Inner projections for two anyons with statistics parameter 1/4 in a trap, with van der Waals repulsion

Two anyons in a plane gain the phase exp(iπα), α = 1/4, on exchange, and their wavefunction vanishes at contact. They have H = ½(p₁² + p₂² + r₁² + r₂²) + V in oscillator units, with V = 30/r⁶ at distance r. E is the second level with relative angular momentum α and an unexcited centre of mass.

Bounds are rounded outwards (lower ones down, upper ones up). Gaps come from the printed numbers.

Write the state as f(r) times the free r^(1/4) exp(−r²/4). On f, H = 9/4 + K + V, and means ⟨…⟩ have the weight r^(3/2) exp(−r²/2). Here Krᵏ = k rᵏ − k(k + 1/2) rᵏ⁻², so Kr = −(3/2)/r + r, Kr² = −5 + 2r², Kr³ = −(21/2)r + 3r³ and Kr⁴ = −18r² + 4r⁴. Its levels are 0, 2, 4, 6, … ⟨Krᵏ⟩ = 0 and ⟨r⟩ = μ = √2 Γ(7/4)/Γ(5/4) ≈ 1.433966 give ⟨r⁻¹⟩ = (2/3)μ, ⟨r²⟩ = 5/2, ⟨r³⟩ = (7/2)μ, ⟨r⁴⟩ = 45/4, ⟨r⁵⟩ = (77/4)μ, ⟨r⁶⟩ = 585/8, ⟨r⁷⟩ = (1155/8)μ, ⟨r⁸⟩ = 9945/16, ⟨r⁹⟩ = (21945/16)μ, ⟨r¹⁰⟩ = 208845/32, ⟨r¹¹⟩ = (504735/32)μ, ⟨r¹²⟩ = 5221125/64, ⟨r¹³⟩ = (13627845/64)μ and ⟨r¹⁴⟩ = 151412625/128.

Schwarz's inequality gives V ≥ |g⟩⟨g|/⟨g²/V⟩ for any g. Choosing g = (K − ε)f makes this weaker repulsion solvable: it lifts as many of K's levels above ε as the quadratic form G = ⟨fg⟩ + ⟨g²/V⟩ has negative directions. Try f = 1 − (2/5)r², with Kf = 2 − (4/5)r² and 1/V = r⁶/30:
⟨f²⟩ = ⟨1 − (4/5)r² + (4/25)r⁴⟩ = 1 − 2 + 9/5 = 4/5
⟨r⁶f²⟩ = ⟨r⁶ − (4/5)r⁸ + (4/25)r¹⁰⟩ = 585/8 − 1989/4 + 41769/40 = 6201/10.
So G = (2067/100)(ε − 2)² − (4/5)(ε − 2), negative from 2.000 to 2.039. Hence E − 9/4 ≥ 2.038.

At ε = 3.921, one of two levels must be lifted:
f = 1 − 4.805r + 4.977r² − 0.6461r³ − 0.2197r⁴
g = 7.2075/r − 28.806 + 20.819455r − 5.606217r² + 0.5950581r³ − 0.0173563r⁴
⟨fg⟩ ≈ −2.60111
⟨g²/V⟩ ≈ 2.59853.
G ≈ −0.00258 < 0, so E − 9/4 ≥ 3.921. Bazley's projection on 2, 3, 4, 8 and 16 of K's eigenfunctions gives 2.230, 3.485, 3.810, 3.847 and 3.974.

Building f from the first n of 1, r, r², …, with Rayleigh–Ritz in r², r³, r⁴, …, encloses E − 9/4. Gaps are relative to V's shift of this level, about 1.99.
n | lower | upper | gap | time
3 | 2.49 | 4.62 | 107% | 10 ms
4 | 3.77 | 4.20 | 22% | 10 ms
6 | 3.92 | 4.03 | 5.5% | 20 ms
8 | 3.969 | 4.013 | 2.2% | 30 ms
12 | 3.9842 | 3.9933 | 0.46% | 60 ms
16 | 3.9880 | 3.9896 | 0.080% | 0.11 s
24 | 3.98882 | 3.98895 | 0.0065% | 0.24 s
So 6.23882 ≤ E ≤ 6.23895.